Cutting planes from counting electrons and coupling spins: 10 electrons in 8 orbitals of CoCN with its Co–C bond stretched to 3.55 Å

CoCN, with its Co–C bond stretched from 1.87 to 3.55 Å. It lies along z. Bond lengths in Å: C–N 1.17. We keep 10 electrons in 8 localized RHF/def2-SVP orbitals, and freeze the other 30. Filled in the mean field: 1 = sp(N), 2 = sp(C), 3 = dz²(Co), 4 = πx(C–N), 5 = πy(C–N). Empty: 6 = s(Co), 7 = πx*(C–N), 8 = πy*(C–N).

H = Σ h_pq E_pq + ½ Σ (pq|rs)(E_pq E_rs − δ_qr E_ps), where E_pq = a_p†a_q + b_p†b_q, and a and b annihilate up and down electrons. Our bounds are for this finite model, defined by these rounded integrals, with h_pq = h_qp, (pq|rs) = (qp|rs) = (rs|pq) and all others zero. Repulsion integrals under 3 were replaced by their mean field. All energies are in millihartree.
h11 = −3770, h22 = −3200, h33 = −2433, h44 = −3657, h55 = −3657, h66 = −1914, h77 = −3362, h88 = −3362, h12 = 63, h16 = 84, h23 = −12, h26 = 298, h36 = −58, h47 = 206, h58 = 206
(11|11) = 746, (11|22) = 247, (11|33) = 104, (11|44) = 481, (11|55) = 481, (11|66) = 115, (11|77) = 476, (11|88) = 476, (22|22) = 557, (22|33) = 181, (22|44) = 364, (22|55) = 364, (22|66) = 199, (22|77) = 431, (22|88) = 431, (33|33) = 889, (33|44) = 125, (33|55) = 125, (33|66) = 360, (33|77) = 134, (33|88) = 134, (44|44) = 521, (44|55) = 478, (44|66) = 141, (44|77) = 515, (44|88) = 478, (55|55) = 521, (55|66) = 141, (55|77) = 478, (55|88) = 515, (66|66) = 273, (66|77) = 154, (66|88) = 154, (77|77) = 550, (77|88) = 507, (88|88) = 550
(14|14) = 41, (15|15) = 41, (17|17) = 50, (18|18) = 50, (24|24) = 24, (25|25) = 24, (26|26) = 28, (27|27) = 52, (28|28) = 52, (36|36) = 12, (45|45) = 21, (47|47) = 146, (48|48) = 14, (57|57) = 14, (58|58) = 146, (67|67) = 3, (68|68) = 3, (78|78) = 22
(11|12) = −8, (11|16) = −32, (11|26) = −32, (11|47) = −166, (11|58) = −166, (22|16) = −3, (22|23) = 3, (22|26) = −90, (22|36) = 4, (22|47) = 106, (22|58) = 106, (33|12) = 3, (33|16) = 10, (33|23) = 3, (33|26) = 34, (33|36) = 50, (33|47) = 18, (33|58) = 18, (44|12) = −8, (44|16) = −17, (44|26) = −56, (44|47) = −49, (44|58) = −43, (55|12) = −8, (55|16) = −17, (55|26) = −56, (55|47) = −43, (55|58) = −49, (66|16) = 6, (66|26) = 13, (66|36) = 9, (66|47) = 23, (66|58) = 23, (77|12) = −9, (77|16) = −16, (77|26) = −71, (77|47) = −12, (77|58) = −13, (88|12) = −9, (88|16) = −16, (88|26) = −71, (88|47) = −13, (88|58) = −12
(14|17) = −42, (14|27) = 3, (15|18) = −42, (15|28) = 3, (16|47) = 9, (16|58) = 9, (17|24) = −4, (17|27) = −13, (18|25) = −4, (18|28) = −13, (24|27) = 34, (24|46) = −5, (24|67) = −8, (25|28) = 34, (25|56) = −5, (25|68) = −8, (26|47) = −23, (26|58) = −23, (27|46) = −7, (27|67) = −12, (28|56) = −7, (28|68) = −12, (45|48) = −3, (45|57) = −3, (45|78) = 18, (47|58) = 118, (48|57) = 14

How far can a lower bound on the energy E of the lowest singlet be raised by linear inequalities that can be derived by hand, with no new matrix conditions? The variational 2-RDM (two-electron reduced density matrix) lower bound, or bootstrap, is a semidefinite program. Its unknowns are the one- and two-body moments (expectation values), and it minimizes ⟨H⟩ under conditions that the true state meets. The moments that it finds, the minimizer, need not be those of any state. They can be taken real, and averaged over spin rotations and the changes of orbitals' signs that leave H unchanged. We start with the sum rules ⟨N⟩ = 10, ⟨E_pq N⟩ = 10⟨E_pq⟩ and ⟨S²⟩ = 0, and with ⟨O†O⟩ ≥ 0 for every O that removes two electrons (the P condition), adds two (Q) or moves one (G). At each step we try several further conditions, and keep the cheapest that gains at least three quarters as much as the best.

For orbital 1, say, n1 = E11, m1 = 2 − n1, S1 is its spin, and z1, s1 and d1 project on zero, single and double occupation. A configuration lists the number of electrons in each orbital. The upper bound comes from a truncated configuration-interaction (CI) trial state, here CISD (up to two electrons moved from 22222000), at −18784.272. Its main configurations, with their weights rounded down, are 22222000 93.1%, 22211011 1.9%, 22202020 1.4%, 22220002 1.4%, 21222100 0.50%, 21212110 0.25%. We build several such states with the help of full CI, which is affordable here, and pick one with a small error. Full CI also guides the search, by showing how much is left to gain. Numbers are computed in floating point unless they are called proved. Proved bounds are rounded outwards. Unproved energies and gains can be off by 1 in their last digit, as we round them so that they add up. Working uses the printed numbers, an expectation value given without working uses the unrounded moments, and a 0 may be a small number rounded.

Step 1. P, Q and G give −18815.075, which leaves a gap of 30.803. We show a few of the moments, rounded, in units of 10⁻³. We mostly pick ones that differ a lot from the trial state's, or that a test below depends on.
moment | meaning | trial state | minimizer
m2 | holes in sp(C) | 20 | 123
n6 | electrons in s(Co) | 16 | 249
m3n6 | holes in dz²(Co) times electrons in s(Co) | 1 | 102
m4n7 | holes in πx(C–N) times electrons in πx*(C–N) | 80 | 149
n7n8 | electrons in πx*(C–N) times electrons in πy*(C–N) | 20 | 93
S2·S8 | spin correlation of sp(C) and πy*(C–N) | 0 | 11
E74E85 | electrons from πx(C–N) to πx*(C–N) and from πy(C–N) to πy*(C–N) | −259 | −339
Against the trial state, the minimizer changes the terms of H that move no electrons by +41.99. Among the others, it saves most on moving two electrons from πx(C–N) and πy(C–N) to πx*(C–N) and πy*(C–N) (−18.77), then an electron from sp(C) to s(Co) (−9.12), then a pair from πx(C–N) to πx*(C–N) (−6.47).
With K = n6 + n7 + n8 electrons excited, ⟨K(K − 1)⟩/⟨K⟩ would be 1 for double excitations alone. It is 0.95 in the trial state and 2.12 in the minimizer, whose excitations come in larger bunches.

To find the numbered tests, we scan thousands of simple inequalities at the minimizer, and pick a few that it breaks, favouring short ones with a large estimated gain. For contrast, we sometimes add one that it meets.

(1) An odd number of electrons in πx(C–N), πx*(C–N) and πy*(C–N) leaves a net spin. With Y = m4 − n7 + n8 − 1 and T = S4 + S7 − S8, Y + 2Tz is odd, so its square is at least 1, and averaging over rotations gives 3Y² + 4T² ≥ 3.
⟨Y²⟩ = ⟨1 − m4 + 3 n7 − n8 + 2 z4 + 2 d7 + 2 d8 − 2 m4n7 + 2 m4n8 − 2 n7n8⟩ = 1000 − 114 + 3(90) − 90 + 2(20) + 2(38) + 2(38) − 2(149) + 2(55) − 2(93) = 884
⟨T²⟩ = ⟨¾ s4 + ¾ s7 + ¾ s8 + 2 S4·S7 − 2 S4·S8 − 2 S7·S8⟩ = ¾(74) + ¾(13) + ¾(13) + 2(−16) − 2(13) − 2(−2) = 21
⟨3Y² + 4T² − 3⟩ = 3(884) + 4(21) − 3000 = −264, which is impossible. The trial state gives 110. Mixing in 264/374 ≈ 71% of the trial state would repair it, so alone it can close at most that much of the gap.

(2) X = n6 − m3, the electrons in dz²(Co) and s(Co) less 2, takes integer values, so X² ≥ X.
⟨X⟩ = ⟨n6 − m3⟩ = 249 − 52 = 197
⟨X²⟩ = ⟨m3 + n6 + 2 z3 + 2 d6 − 2 m3n6⟩ = 52 + 249 + 2(1) + 2(13) − 2(102) = 125
⟨½X(X − 1)⟩ = ½(125) − ½(197) = −36, which is impossible. The trial state gives 1.8.

(3) The spin of sp(C) can couple to πy*(C–N) only while that holds one electron, and S2·S8 is −¾ in a singlet and ¼ in a triplet. So S2·S8 ≤ ¼ s8.
⟨¼ s8 − S2·S8⟩ = ¼(13) − 11 = −7.75, which is impossible. The trial state gives 5.4. So alone it can close at most 7.75/13.15 ≈ 59% of the gap.

A condition's cost is its number of Lagrange multipliers: one for an equation or inequality, and r(r + 1)/2 for each spin block with r rows, which makes 6304 for P, Q and G. Its gain is the rise in the bound when we add it and solve again.
condition | cost | gain
(1) alone | 1 | 1.247
(2) alone | 1 | 2.953
(3) alone | 1 | 0.352
(1), (2) and (3) | 3 | 3.691
(2) for every choice of orbitals | 28 | 2.953
(3) for every choice of orbitals | 56 | 2.589
(1) for every choice of orbitals | 168 | 2.019
We keep (2) alone, and the gap falls to 27.850.

Step 2.
moment | meaning | trial state | minimizer
d8 | πy*(C–N) doubly occupied | 17 | 37
m2 | holes in sp(C) | 20 | 126
n6 | electrons in s(Co) | 16 | 191
m5n8 | holes in πy(C–N) times electrons in πy*(C–N) | 80 | 143
E74E85 | electrons from πx(C–N) to πx*(C–N) and from πy(C–N) to πy*(C–N) | −259 | −339
⟨K(K − 1)⟩/⟨K⟩ is 2.12, against 0.95 in the trial state.

(4) The spin of πx(C–N) can couple to πy*(C–N) only while that holds one electron. So S4·S8 ≤ ¼ s8.
⟨¼ s8 − S4·S8⟩ = ¼(14) − 11 = −7.5, which is impossible. The trial state gives 1.7. So alone it can close at most 7.5/9.2 ≈ 82% of the gap.

(5) W = S5·S8 − S4·S8 vanishes unless πy*(C–N) has an unpaired electron. If only orbital 5 has one too, W ≥ −¾, and if only 4 has, W ≥ −¼. If both have, W is 0 in the quartet and ±½√3 in the doublets. So, rounding down, W ≥ −⅞ s8.
⟨⅞ s8 + S5·S8 − S4·S8⟩ = ⅞(14) + (−17) − 11 = −15.75, which is impossible. The trial state gives 2.1.

(6) An odd number of electrons in πy(C–N), πx*(C–N) and πy*(C–N) leaves a net spin. With Y = m5 + n7 − n8 − 1 and T = S5 − S7 + S8, Y + 2Tz is odd, so 3Y² + 4T² ≥ 3.
⟨Y²⟩ = ⟨1 − m5 − n7 + 3 n8 + 2 z5 + 2 d7 + 2 d8 + 2 m5n7 − 2 m5n8 − 2 n7n8⟩ = 1000 − 94 − 88 + 3(88) + 2(21) + 2(37) + 2(37) + 2(51) − 2(143) − 2(80) = 928
⟨T²⟩ = ⟨¾ s5 + ¾ s7 + ¾ s8 − 2 S5·S7 + 2 S5·S8 − 2 S7·S8⟩ = ¾(52) + ¾(14) + ¾(14) − 2(11) + 2(−17) − 2(−5) = 14
⟨3Y² + 4T² − 3⟩ = 3(928) + 4(14) − 3000 = −160, which is impossible. The trial state gives 110. So alone it can close at most 160/270 ≈ 59% of the gap.

condition | cost | gain
(4) alone | 1 | 0.566
(5) alone | 1 | 0.732
(6) alone | 1 | 0.685
(4) for every choice of orbitals | 56 | 1.410
(3) for every choice of orbitals | 56 | 1.410
(6) for every choice of orbitals | 168 | 1.083
(1) for every choice of orbitals | 168 | 1.083
(5) for every choice of orbitals | 336 | 1.817
We keep (4) for every choice of orbitals, and the gap falls to 26.440.

Step 3.
moment | meaning | trial state | minimizer
d8 | πy*(C–N) doubly occupied | 17 | 33
m2 | holes in sp(C) | 20 | 117
n6 | electrons in s(Co) | 16 | 176
m2n6 | holes in sp(C) times electrons in s(Co) | 18 | 173
E84E75 | electrons from πx(C–N) to πy*(C–N) and from πy(C–N) to πx*(C–N) | 56 | 151
⟨K(K − 1)⟩/⟨K⟩ is 2.05, against 0.95 in the trial state.

(7) W = 2 S5·S8 + S6·S8 vanishes unless πy*(C–N) has an unpaired electron. If only orbital 5 has one too, W ≥ −3/2, and if only 6 has, W ≥ −¾. If both have, W is ¾ in the quartet and −¾ ± ½√3 in the doublets. So, rounding down, W ≥ −(13/8) s8.
⟨(13/8) s8 + 2 S5·S8 + S6·S8⟩ = (13/8)(20) + 2(−19) + (−8) = −13.5, which is impossible. The trial state gives 7.7. So alone it can close at most 13.5/21.2 ≈ 64% of the gap.

(8) An orbital that is empty or doubly occupied acts as a spin ½ (Anderson's pseudospin), which adding a pair flips. W = ¼[(n6 − 1)(n8 − 1) + (E68² + E86²)] is a product of the pseudospins of s(Co) and πy*(C–N). It is ¼ or −¾ if neither is singly occupied, and otherwise 0. So W ≤ ¼(1 − s6).
⟨¼(1 − s6) − W⟩ = ⟨¼ n8 + ½ d6 − ¼ n6n8 − ½ E86²⟩ = ¼(87) + ½(26) − ¼(97) − ½(9) = 6, so it holds. The trial state gives 13.2.

(9) An odd number of electrons in sp(N), sp(C) and dz²(Co) leaves a net spin. With Y = m1 + m2 + m3 − 2 n6 + 1 and T = S1 + S2 + S3, Y + 2Tz is odd, so 3Y² + 4T² ≥ 3.
⟨Y²⟩ = ⟨1 + 3 m1 + 3 m2 + 3 m3 + 2 z1 + 2 z2 + 2 z3 + 8 d6 + 2 m1m2 + 2 m1m3 − 4 m1n6 + 2 m2m3 − 4 m2n6 − 4 m3n6⟩ = 1000 + 3(22) + 3(117) + 3(28) + 2(7) + 2(30) + 2(0) + 8(26) + 2(13) + 2(8) − 4(34) + 2(28) − 4(173) − 4(55) = 833
⟨T²⟩ = ⟨¾ s1 + ¾ s2 + ¾ s3 + 2 S1·S2 + 2 S1·S3 + 2 S2·S3⟩ = ¾(7) + ¾(57) + ¾(27) + 2(0) + 2(−4) + 2(−10) ≈ 40
⟨3Y² + 4T² − 3⟩ = 3(833) + 4(40) − 3000 = −341, which is impossible. The trial state gives 119. So alone it can close at most 341/460 ≈ 74% of the gap.

(10) The spin of πy*(C–N) can't pair fully with πy(C–N) and s(Co) at once. They have spin j ≤ 1, and its product with a spin ½ is at least −(j + 1)/2. So S8·(S5 + S6) ≥ −s8.
⟨s8 + S5·S8 + S6·S8⟩ = 20 + (−19) + (−8) = −7, which is impossible. The trial state gives 7.3. So alone it can close at most 7/14.3 ≈ 49% of the gap.

A triangle inequality says that the probabilities of an occupation pattern on three spin orbitals and of its opposite have a nonnegative sum.
condition | cost | gain
(7) alone | 1 | 0.237
(9) alone | 1 | 0.687
(10) alone | 1 | 0.095
(7), (9) and (10) | 3 | 0.915
(8) for every choice of orbitals | 56 | 0.000
(3) for every choice of orbitals | 56 | 0.000
(10) for every choice of orbitals | 168 | 0.295
(7) for every choice of orbitals | 336 | 0.523
(5) for every choice of orbitals | 336 | 0.596
all triangle inequalities | 1120 | 1.784
The last addition has cut the gain of (3) for every choice of orbitals from 1.410 to 0.000. We keep all triangle inequalities, and the gap falls to 24.656.

In one more step we solve with 4 conditions, but the one that we would keep narrows the gap by under 1%. We stop without it.

Erdahl's T1 condition is ⟨O†O + OO†⟩ ≥ 0 for any sum O of products of three annihilators. The three-body terms cancel. T2 is like T1, but for products of a creator followed by two annihilators. T2′ extends T2 by letting each of its two squares add its own single annihilators, on any of the same orbitals, to O.
These three additions cost 1177, and close 20% of the gap. Leaving out each addition in turn would lose 0.441, 0.714 and 1.784. For comparison, P, Q and G would leave 15.671 with all of T1 at a cost of 15792, or 7.395 with all of T2′ at a cost of 164856. On top of all of T2′, our inequalities would add next to nothing.

For the conditions that we kept, the Lagrange multipliers write H as a constant plus terms with nonnegative expectation values (a sum-of-squares certificate, too long to print). Rounding them and the trial state, checking in exact arithmetic and rounding the result outwards proves −18808.928 ≤ E ≤ −18784.271.
Evaluating the certificate in the trial state shows where the remaining gap is, rounded so as to add up: 2.001 in P, 4.264 in Q, 16.059 in G, 0.159 in (2), 0.746 in (4) for every choice of orbitals and 1.427 in all triangle inequalities. Full CI gives −18790.270, so 5.998 of the gap is the trial state's own error.